Bottom of the lowest band, from local energies, in a rectangular lattice with plane group pg

A particle in the infinite continuum has H = −∇² + V, where

V = C₁ − C₂ − 0.8 C₃
C₁ = sin x sin y
C₂ = sin x cos y
C₃ = sin 2x cos y

The coordinates are the phases bᵢ·r of the cell's reciprocal basis, so ∇² = ∂x² + 1.5∂y², with energies in units of ħ²b₁²/2m. Reciprocal vectors G = (h, j) have integer entries, and |G|² = h² + 1.5j². Bound the least energy E₀, which is measured from V's mean.

Bounds and percentage ranges are rounded outwards (lower limits down, upper ones up). Percentages come from the printed numbers.

Term by term V ≥ −(1×1 + 1×1 + 0.8×1) = −2.8, and subdividing the cell proves V ≥ v = −1.79. To improve on E₀ ≥ −1.79, write H = (∇ + ∇S)†·(∇ + ∇S) + ε, with S real and periodic. Here ε = V + ∇²S − |∇S|² is the local energy of exp(−S). The first term is nonnegative and annihilates exp(−S), so min ε ≤ E₀ ≤ max ε (Barta).

Build S from C₁, C₂ and C₃. Each symmetrized wave C below has −∇²C = tC, so its coefficient in ∇Cᵢ·∇Cⱼ is that in CᵢCⱼ times (tᵢ + tⱼ − t)/2.

wave | t | size at most
C₁ | 2.5 | 1
C₂ | 2.5 | 1
C₃ | 5.5 | 1
C₄ = cos x | 1 | 1
C₅ = cos 2x | 4 | 1
C₆ = cos 2y | 6 | 1
C₇ = sin 2y | 6 | 1
C₈ = cos x cos 2y | 7 | 1
C₉ = cos x sin 2y | 7 | 1
C₁₀ = cos 3x | 9 | 1
C₁₁ = cos 2x cos 2y | 10 | 1
C₁₂ = cos 2x sin 2y | 10 | 1
C₁₃ = cos 3x cos 2y | 15 | 1
C₁₄ = cos 3x sin 2y | 15 | 1
C₁₅ = cos 4x | 16 | 1
C₁₆ = cos 4x cos 2y | 22 | 1

C₁² = 1/4 − (1/4) C₅ − (1/4) C₆ + (1/4) C₁₁, so |∇C₁|² = 5/8 − (1/8) C₅ + (1/8) C₆ − (5/8) C₁₁
C₁C₂ = (1/4) C₇ − (1/4) C₁₂, so ∇C₁·∇C₂ = −(1/8) C₇ + (5/8) C₁₂
C₁C₃ = (1/4) C₉ − (1/4) C₁₄, so ∇C₁·∇C₃ = (1/8) C₉ + (7/8) C₁₄
C₂² = 1/4 − (1/4) C₅ + (1/4) C₆ − (1/4) C₁₁, so |∇C₂|² = 5/8 − (1/8) C₅ − (1/8) C₆ + (5/8) C₁₁
C₂C₃ = (1/4) C₄ + (1/4) C₈ − (1/4) C₁₀ − (1/4) C₁₃, so ∇C₂·∇C₃ = (7/8) C₄ + (1/8) C₈ + (1/8) C₁₀ + (7/8) C₁₃
C₃² = 1/4 + (1/4) C₆ − (1/4) C₁₅ − (1/4) C₁₆, so |∇C₃|² = 11/8 + (5/8) C₆ + (5/8) C₁₅ + (11/8) C₁₆

For S = s₁C₁ + s₂C₂ + s₃C₃, ε has mean −0.625 s₁² − 0.625 s₂² − 1.375 s₃², and its terms include C₁ times 1 − 2.5 s₁, C₂ times −1 − 2.5 s₂ and C₃ times −0.8 − 5.5 s₃.

The coefficients 0.4, −0.4 and −8/55 would make ∇²S cancel V. Tuned for a term-by-term estimate, S = 0.4 C₁ − 0.4 C₂ − 0.14 C₃ gives
ε = −0.22695 − 0.03 C₃ − 0.098 C₄ + 0.04 C₅ − 0.01225 C₆ − 0.04 C₇ − 0.014 C₈ + 0.014 C₉ − 0.014 C₁₀ + 0.2 C₁₂ − 0.098 C₁₃ + 0.098 C₁₄ − 0.01225 C₁₅ − 0.02695 C₁₆.
The waves add up to at most 0.6975 in size, so E₀ ≥ −0.925.

Tuned for the true minimum, S = 0.3 C₁ − 0.3 C₂ − 0.14 C₃ gives
ε = −0.13945 + 0.25 C₁ − 0.25 C₂ − 0.03 C₃ − 0.0735 C₄ + 0.0225 C₅ − 0.01225 C₆ − 0.0225 C₇ − 0.0105 C₈ + 0.0105 C₉ − 0.0105 C₁₀ + 0.1125 C₁₂ − 0.0735 C₁₃ + 0.0735 C₁₄ − 0.01225 C₁₅ − 0.02695 C₁₆.
At (π/2, 0), ε ≈ −0.463, and subdivision proves −0.471 ≤ ε ≤ 0.35 everywhere.

Since min ε is concave in S, it can be maximized numerically, and then proved by subdivision. The listed waves join S in order of their terms' sizes in the last ε above. The shortfall is measured from the upper end of −0.2269 ≤ E₀ ≤ −0.2268, which Ritz's method and a Schur complement give in 427 fully symmetric functions (the ground state is positive, so it has that symmetry).

waves in S | rounded coefficients of C₁, C₂, C₃ | E₀ ≥ | relative shortfall | time
C₁, C₂ and C₃ | 0.29, −0.30, −0.14 | −0.468 | 106% | 22 ms
+ C₄, C₁₂ | 0.35, −0.38, −0.12 | −0.347 | 53% | 23 ms
+ C₁₃, C₁₄, C₁₆ | 0.37, −0.39, −0.13 | −0.302 | 33% | 40 ms
+ C₅, C₆, C₇, C₈, C₉, C₁₀, C₁₁, C₁₅ | 0.37, −0.39, −0.13 | −0.262 | 16% | 81 ms
+ 16 more from the previous row's ε | 0.38, −0.39, −0.14 | −0.239 | 5.4% | 0.2 s

Add one wave to C₁, C₂ and C₃ and optimize again, for six of the 13 others. C₄ with a rounded coefficient of −0.067 gives E₀ ≥ −0.431 (removing 15% of the shortfall), C₅ with −0.0050 gives −0.461 (2.9%), C₁₂ with 0.016 gives −0.410 (24%), C₁₃ with −0.0056 gives −0.443 (10%), C₁₄ with 0.0081 gives −0.427 (17%) and C₁₆ with −0.0035 gives −0.455 (5.4%).

Second-order perturbation theory gives −1²×(1/4)/2.5 − 1²×(1/4)/2.5 − 0.8²×(1/4)/5.5 ≈ −0.2291, which is provably too low, by 0.96% to 1.1% of |E₀|.